A few dressed operators in place of all of T1 and T2: 8 electrons in 6 orbitals of thionyl imide with its N–S bond stretched to 1.75 Å

Thionyl imide (HNOS, SMILES N=S=O), with its N–S bond stretched from 1.52 to 1.75 Å. It lies in the xy plane. Bond lengths in Å: S–O 1.44. We keep 8 electrons in 6 localized RHF/def2-SVP orbitals, and freeze the other 24. Filled in the mean field: 1 = σ(N–S), 2 = pz(O), 3 = p(O), 4 = πz(N–S). Empty: 5 = πz*(N–S–O), 6 = σ*(N–S).

H = Σ h_pq E_pq + ½ Σ (pq|rs)(E_pq E_rs − δ_qr E_ps), where E_pq = a_p†a_q + b_p†b_q, and a and b annihilate up and down electrons. Our bounds are for this finite model, defined by these rounded integrals, with h_pq = h_qp, (pq|rs) = (qp|rs) = (rs|pq) and all others zero. Repulsion integrals under 5 were replaced by their mean field. All energies are in millihartree.
h11 = −3490, h22 = −3413, h33 = −3474, h44 = −2821, h55 = −2797, h66 = −2745, h13 = −66, h16 = −5, h24 = −97, h25 = −227, h36 = −90, h45 = 31
(11|11) = 660, (11|22) = 284, (11|33) = 275, (11|44) = 474, (11|55) = 417, (11|66) = 548, (22|22) = 616, (22|33) = 599, (22|44) = 269, (22|55) = 370, (22|66) = 321, (33|33) = 712, (33|44) = 251, (33|55) = 351, (33|66) = 323, (44|44) = 440, (44|55) = 399, (44|66) = 432, (55|55) = 411, (55|66) = 413, (66|66) = 511
(13|13) = 8, (14|14) = 44, (15|15) = 14, (16|16) = 141, (23|23) = 30, (24|24) = 22, (25|25) = 96, (26|26) = 6, (35|35) = 8, (36|36) = 40, (45|45) = 128, (46|46) = 22, (56|56) = 22
(11|13) = −26, (11|16) = 65, (11|24) = −19, (11|25) = −63, (11|36) = −53, (11|45) = 55, (22|13) = 16, (22|16) = −38, (22|24) = 20, (22|25) = 141, (22|36) = 72, (22|45) = −49, (33|13) = 19, (33|16) = −41, (33|24) = 18, (33|25) = 147, (33|36) = 103, (33|45) = −48, (44|13) = −15, (44|16) = 49, (44|24) = −19, (44|25) = −62, (44|36) = −37, (44|45) = 58, (55|13) = −6, (55|16) = 23, (55|24) = −5, (55|25) = −12, (55|36) = −8, (55|45) = 21, (66|13) = −16, (66|16) = 54, (66|24) = −12, (66|25) = −41, (66|36) = −36, (66|45) = 41
(12|15) = −5, (12|46) = −6, (13|16) = −28, (13|24) = 10, (13|25) = 7, (13|45) = −22, (14|15) = 5, (14|26) = −9, (14|35) = −5, (14|56) = 27, (15|46) = 17, (16|24) = −40, (16|25) = −20, (16|36) = −16, (16|45) = 105, (23|26) = 5, (23|35) = 12, (23|56) = 7, (24|45) = −50, (25|36) = 51, (25|45) = −23, (26|35) = 5, (26|56) = −6, (36|45) = −15

Can we bound the energy E of the lowest singlet to within 0.4 with a few well-chosen sums of cubic operators? The variational 2-RDM (two-electron reduced density matrix) lower bound, or bootstrap, is a semidefinite program. Its unknowns are the one- and two-body moments (expectation values), and it minimizes ⟨H⟩ under conditions that the true state meets. The moments that it finds, the minimizer, need not be those of any state. They can be taken real, and averaged over spin rotations and the changes of orbitals' signs that leave H unchanged. We start with the sum rules ⟨N⟩ = 8, ⟨E_pq N⟩ = 8⟨E_pq⟩ and ⟨S²⟩ = 0, and with ⟨O†O⟩ ≥ 0 for every O that removes two electrons (the P condition), adds two (Q) or moves one (G). The three-index conditions T1 and T2 are large, so we impose them only on a few chosen operators, such as eigenvectors of their matrices at the current minimizer. Each can give a separate inequality, or a row of a small matrix, which covers their combinations too. At each step we try further conditions, shortlist them by their results, and from that list keep the cheapest that meets the target, or else the cheapest that gains at least nine tenths as much as the best.

For orbital 1, say, n1 = E11, m1 = 2 − n1, S1 is its spin, and z1 projects on zero occupation. A configuration lists the number of electrons in each orbital. The upper bound comes from a trial state, here the lowest singlet eigenvector, at −15659.957. Its main configurations, with their weights rounded down, are 222200 88.6%, 222020 4.2%, 212120 1.6%, 202220 1.3%, 122111 1.3%, 211211 0.66%. Numbers are computed in floating point unless they are called proved. Proved bounds are rounded outwards. Unproved energies and gains can be off by 1 in their last digit, as we round them so that they add up. Working uses the printed numbers, an expectation value given without working uses the unrounded moments, and a 0 may be a small number rounded.

Step 1. P, Q and G give −15664.052, which leaves a gap of 4.095. We show a few of the moments, rounded, in units of 10⁻⁴. We mostly pick ones that differ a lot from the trial state's, or that a test below depends on.
moment | meaning | trial state | minimizer
n5 | electrons in πz*(N–S–O) | 1821 | 1961
m1n6 | holes in σ(N–S) times electrons in σ*(N–S) | 443 | 533
n5n6 | electrons in πz*(N–S–O) times electrons in σ*(N–S) | 335 | 507
S4·S6 | spin correlation of πz(N–S) and σ*(N–S) | 35 | 56
S5·S6 | spin correlation of πz*(N–S–O) and σ*(N–S) | −68 | −101
E61² | a pair from σ(N–S) to σ*(N–S) | −1616 | −1805
E61E54 | electrons from σ(N–S) to σ*(N–S) and from πz(N–S) to πz*(N–S–O) | −2067 | −2224
Against the trial state, the minimizer changes the terms of H that move no electrons by +7.26. Among the others, it saves most on moving two electrons from σ(N–S) and πz(N–S) to πz*(N–S–O) and σ*(N–S) (−3.58), then a pair from σ(N–S) to σ*(N–S) (−2.65), then a pair from πz(N–S) to πz*(N–S–O) (−2.49).

Erdahl's T1 condition is ⟨O†O + OO†⟩ ≥ 0 for any sum O of products of three annihilators. The three-body terms cancel. T2 is like T1, but for products of a creator followed by two annihilators.
We count one eigenvector for each spin multiplet, and mark the quartets with a star. T1's lowest eigenvalues are −56, −20, −20, −14, −7.2, −6.7. T2's lowest eigenvalues are −104, −92, −83, −81, −69, −56*, −55, −47*, −46, −46, −44, −43. The lowest eigenvector of T2 begins 0.61 a4†a5b4 + 0.35 b4†b5b4 − 0.26 a4†b5a4 − 0.23 a2†a5b4 − 0.22 a1†a6b4. These terms carry 66% of its weight, and on their own give ⟨O†O + OO†⟩ = 224, so the small terms are what makes it negative.

To find the numbered tests, we scan thousands of simple three-index inequalities at the minimizer, and pick a few that it breaks, favouring short ones with a large estimated gain.

T2′ extends T2 by letting each of its two squares add its own single annihilators, on any of the same orbitals, to O.
(1) This tests the amplitude for moving an electron from σ(N–S) to p(O) with the T2′ operators u = E46a1, v = E43a6 and w = a1E15, writing (u,v) for ⟨u†v + vu†⟩.
(u,u) = ⟨m1 − ½ m1m4 − ½ m1n6 + ½ m4n6 − 2 S4·S6⟩ = 332 − ½(234) − ½(533) + ½(313) − 2(56) = −7, which is already impossible
(v,v) = ⟨m3 − ½ m3m4 − ½ m3n6 + ½ m4n6 − 2 S3·S4⟩ = 172 − ½(56) − ½(233) + ½(313) − 2(1) = 182
(w,w) = ⟨m1 − z1 − 2 S1·S5⟩ = 332 − 85 − 2(55) = 137
(u,v) = ⟨½ E31 − ½ E34E41 + ½ E61E36⟩ = ½(116) − ½(29) + ½(−189) = −51
(u,w) = ⟨E64E15⟩ = −28
(v,w) = 0
For O = 4u + v + w, (O,O) = 16(−7) + 182 + 137 + 8(−51) + 8(−28) + 2(0) = −425, which is impossible. The trial state gives 602.

Three sets in braces give the orbitals for each of O's three factors. Eigenvectors halfway to the trial state are taken at the mean of its moments and the minimizer's. Hastings's perturbative operators are [T, a_p] for empty p and [T†, a_p] for filled p, where T = ½ Σ (pi|qj) E_pi E_qj/(ε_i + ε_j − ε_p − ε_q), over filled i, j and empty p, q, has the double excitations of first-order perturbation theory, and ε is the diagonal of the Fock matrix.
A condition's cost is its number of Lagrange multipliers: one for an equation or inequality, and r(r + 1)/2 for each spin block with r rows, which makes 2034 for P, Q and G. Its gain is the rise in the bound when we add it and solve again.
To search for good orbitals for a type of condition, we estimate the gains of many choices, solve with up to three of the most promising, and list the best. Other candidates may just take the orbitals of a numbered test. In all we solve with 14 conditions, and list 12.
condition | cost | gain
lowest T1 eigenvector | 1 | 0.346
lowest T2 eigenvector | 1 | 0.765
6 lowest T1 eigenvectors as separate inequalities | 6 | 0.479
(1) with any coefficients | 6 | 0.109
10 lowest T2 eigenvectors as separate inequalities | 10 | 1.007
5 lowest T1 eigenvectors halfway to the trial state as one matrix | 15 | 0.662
20 lowest T2 eigenvectors as separate inequalities | 20 | 1.137
6 lowest T1 eigenvectors as one matrix | 21 | 0.506
10 lowest T2 eigenvectors as one matrix | 39 | 1.175
T2′ on the commutators [H, a_p] | 171 | 0.005
T2′ on the perturbative operators | 171 | 0.000
T1 on {1,4,5}{3,5,6}{3,5,6} | 328 | 0.120
We keep the 20 lowest T2 eigenvectors as separate inequalities, and the gap falls to 2.958.

Step 2.
moment | meaning | trial state | minimizer
n6 | electrons in σ*(N–S) | 440 | 486
m1n6 | holes in σ(N–S) times electrons in σ*(N–S) | 443 | 505
S4·S6 | spin correlation of πz(N–S) and σ*(N–S) | 35 | 51
E61² | a pair from σ(N–S) to σ*(N–S) | −1616 | −1751
E61E54 | electrons from σ(N–S) to σ*(N–S) and from πz(N–S) to πz*(N–S–O) | −2067 | −2192

T1's lowest eigenvalues are −23, −19, −13, −10, −6.1. T2's lowest eigenvalues are −45, −37, −34, −31, −29, −29, −27, −27, −26, −25*, −22*, −22. The lowest eigenvector of T2 begins 0.56 a4†a6b4 + 0.30 a6†b6a6 − 0.29 a4†b6a4 + 0.26 b4†b6b4 + 0.24 a4†b4a3. These terms carry 61% of its weight, and on their own give ⟨O†O + OO†⟩ = 60.

(2) This tests the amplitude for moving an electron from σ(N–S) to p(O) with the T2 operators u = E46a1, v = E43a6 and w = E41a1.
(u,u) = ⟨m1 − ½ m1m4 − ½ m1n6 + ½ m4n6 − 2 S4·S6⟩ = 321 − ½(195) − ½(505) + ½(261) − 2(51) = −0.5, which is already impossible
(v,v) = ⟨m3 − ½ m3m4 − ½ m3n6 + ½ m4n6 − 2 S3·S4⟩ = 165 − ½(56) − ½(209) + ½(261) − 2(−11) = 185
(w,w) = ⟨½ m4 + z1 − ½ m1m4⟩ = ½(1300) + 81 − ½(195) = 633.5
(u,v) = ⟨½ E31 − ½ E34E41 + ½ E61E36⟩ = ½(115) − ½(3) + ½(−191) = −39.5
(u,w) = ⟨−½ E61m1 + ½ E64E41⟩ = −½(−12) + ½(74) = 43
(v,w) = ⟨½ E31E61⟩ = ½(−29) = −14.5
For O = 14u + 3v − w, (O,O) = 196(−0.5) + 9(185) + 633.5 + 84(−39.5) − 28(43) − 6(−14.5) = −2234.5, which is impossible. The trial state gives 5648. Mixing in 2234.5/7882.5 ≈ 28% of the trial state would repair it, so alone it can close at most that much of the gap.

We solve with 12 conditions, and list 10.
condition | cost | gain
lowest T1 eigenvector | 1 | 0.077
lowest T2 eigenvector | 1 | 0.165
(2) alone | 1 | 0.018
5 lowest T1 eigenvectors as separate inequalities | 5 | 0.205
4 lowest T1 eigenvectors halfway to the trial state as one matrix | 10 | 0.252
10 lowest T2 eigenvectors as separate inequalities | 10 | 0.420
5 lowest T1 eigenvectors as one matrix | 15 | 0.215
10 lowest T2 eigenvectors as one matrix | 46 | 0.636
10 lowest T2 eigenvectors in one matrix with those kept | 340 | 1.017
T2 on {1,4,6}†{1}{3,4,5,6} | 378 | 0.136
We keep the 10 lowest T2 eigenvectors in one matrix with those kept, and the gap falls to 1.941.

Step 3.
moment | meaning | trial state | minimizer
m3 | holes in p(O) | 134 | 151
n6 | electrons in σ*(N–S) | 440 | 473
S1·S4 | spin correlation of σ(N–S) and πz(N–S) | −55 | −64
E61² | a pair from σ(N–S) to σ*(N–S) | −1616 | −1699
E61E54 | electrons from σ(N–S) to σ*(N–S) and from πz(N–S) to πz*(N–S–O) | −2067 | −2149

T1's lowest eigenvalues are −9.4, −3.9, −0.1. T2's lowest eigenvalues are −16, −15, −15, −13, −13, −12, −12, −12, −11, −10, −9.9*, −9.1. The lowest eigenvector of T2 begins 0.40 b3†b6b1 − 0.29 a1†b6a1 − 0.29 b1†b6b1 + 0.26 a3†b6a1 + 0.23 b1†b6b3. These terms carry 45% of its weight, and on their own give ⟨O†O + OO†⟩ = 3290.

We solve with 10 conditions, and list 9.
condition | cost | gain
lowest T1 eigenvector | 1 | 0.060
lowest T1 eigenvector halfway to the trial state | 1 | 0.060
3 lowest T1 eigenvectors as separate inequalities | 3 | 0.081
3 lowest T1 eigenvectors as one matrix | 6 | 0.081
10 lowest T2 eigenvectors as separate inequalities | 10 | 0.341
10 lowest T2 eigenvectors halfway to the trial state as one matrix | 39 | 0.538
10 lowest T2 eigenvectors as one matrix | 55 | 0.470
T2 on {2,4,5}†{1,6}{1,3,6} | 345 | 0.052
10 lowest T2 eigenvectors in one matrix with those kept | 645 | 0.627
We keep the 10 lowest T2 eigenvectors in one matrix with those kept, and the gap falls to 1.314.

Step 4.
moment | meaning | trial state | minimizer
S1·S4 | spin correlation of σ(N–S) and πz(N–S) | −55 | −47
S2·S4 | spin correlation of pz(O) and πz(N–S) | −133 | −143
S5·S6 | spin correlation of πz*(N–S–O) and σ*(N–S) | −68 | −54
E52 | an electron from pz(O) to πz*(N–S–O) | −484 | −499
E52² | a pair from pz(O) to πz*(N–S–O) | −2202 | −2246
Against the trial state, the minimizer changes the terms of H that move no electrons by +0.12. Among the others, it saves most on moving a pair from pz(O) to πz*(N–S–O) (−0.42), then an electron from pz(O) to πz*(N–S–O) (−0.37), then a pair from σ(N–S) to σ*(N–S) (−0.31).

T1's lowest eigenvalues are −5.3, −3.0, −1.0. T2's lowest eigenvalues are −11, −10, −9.7, −9.7, −9.2, −8.8, −8.7, −7.5, −7.5, −6.9*, −6.8, −6.5*. The lowest eigenvector of T2 begins 0.28 b6†b6b1 − 0.24 a6†b6a6 + 0.22 a1†b1a1 + 0.21 a1†a6b1 − 0.20 b2†b5b1. These terms carry 27% of its weight, and on their own give ⟨O†O + OO†⟩ = 477.

condition | cost | gain
lowest T2 eigenvector | 1 | 0.109
3 lowest T1 eigenvectors as separate inequalities | 3 | 0.036
2 lowest T1 eigenvectors halfway to the trial state as one matrix | 3 | 0.039
3 lowest T1 eigenvectors as one matrix | 6 | 0.036
10 lowest T2 eigenvectors as separate inequalities | 10 | 0.143
10 lowest T2 eigenvectors as one matrix | 46 | 0.187
10 lowest T2 eigenvectors in one matrix with those kept | 1011 | 0.292
We keep the 10 lowest T2 eigenvectors in one matrix with those kept, and the gap falls to 1.022.

Step 5.
moment | meaning | trial state | minimizer
m4 | holes in πz(N–S) | 1268 | 1237
n5 | electrons in πz*(N–S–O) | 1821 | 1793
S4·S5 | spin correlation of πz(N–S) and πz*(N–S–O) | −118 | −104
E52² | a pair from pz(O) to πz*(N–S–O) | −2202 | −2233
E61E45 | electrons from σ(N–S) to σ*(N–S) and from πz*(N–S–O) to πz(N–S) | 649 | 636

T1's lowest eigenvalue is −2.0. T2's lowest eigenvalues are −5.2, −5.1, −4.7, −4.3*, −4.3, −4.1, −4.0, −3.7*, −3.7, −3.5, −2.9, −2.8.

condition | cost | gain
lowest T1 eigenvector | 1 | 0.010
10 lowest T2 eigenvectors as separate inequalities | 10 | 0.130
10 lowest T2 eigenvectors as one matrix | 39 | 0.156
20 lowest T2 eigenvectors as one matrix | 159 | 0.202
10 lowest T2 eigenvectors in one matrix with those kept | 1414 | 0.275
We keep the 10 lowest T2 eigenvectors in one matrix with those kept, and the gap falls to 0.747.

Step 6.
moment | meaning | trial state | minimizer
m4 | holes in πz(N–S) | 1268 | 1311
n5 | electrons in πz*(N–S–O) | 1821 | 1867
m4n5 | holes in πz(N–S) times electrons in πz*(N–S–O) | 2328 | 2399
E54² | a pair from πz(N–S) to πz*(N–S–O) | −3966 | −4015
E61E54 | electrons from σ(N–S) to σ*(N–S) and from πz(N–S) to πz*(N–S–O) | −2067 | −2102

T1's lowest eigenvalue is −0.7. T2's lowest eigenvalues are −3.4, −3.0, −2.5, −2.4, −2.3, −2.2, −2.1, −1.8, −1.8, −1.6, −1.4, −1.2. The lowest eigenvector of T2 begins 0.27 b2†b4b2 − 0.25 b5†b5b4 + 0.25 a4†a5b4 + 0.23 a2†a4b2 − 0.23 a1†b5a1. These terms carry 30% of its weight, and on their own give ⟨O†O + OO†⟩ = 1408.

condition | cost | gain
lowest T1 eigenvector | 1 | 0.002
lowest T2 eigenvector | 1 | 0.038
10 lowest T2 eigenvectors as separate inequalities | 10 | 0.067
10 lowest T2 eigenvectors as one matrix | 55 | 0.089
10 lowest T2 eigenvectors in one matrix with those kept | 1989 | 0.176
We keep the 10 lowest T2 eigenvectors in one matrix with those kept, and the gap falls to 0.571.

We stop here, at our limit of six steps.

These six additions cost 5419, and fall short of the target. Leaving out each addition in turn would lose 0.000, 0.000, 0.000, 0.000, 0.000 and 0.176. For comparison, P, Q and G would leave 2.850 with all of T1 at a cost of 2695, or 0.244 with all of T2′ at a cost of 30201.

For the conditions that we kept, the Lagrange multipliers write H as a constant plus terms with nonnegative expectation values (a sum-of-squares certificate, too long to print). Rounding them and the trial state, checking in exact arithmetic and rounding the result outwards proves −15660.528 ≤ E ≤ −15659.956.
Evaluating the certificate in the trial state shows where the remaining gap is, rounded so as to add up: 0.064 in Q, 0.170 in G and 0.337 in step 6's addition. The other conditions have under 0.001 each.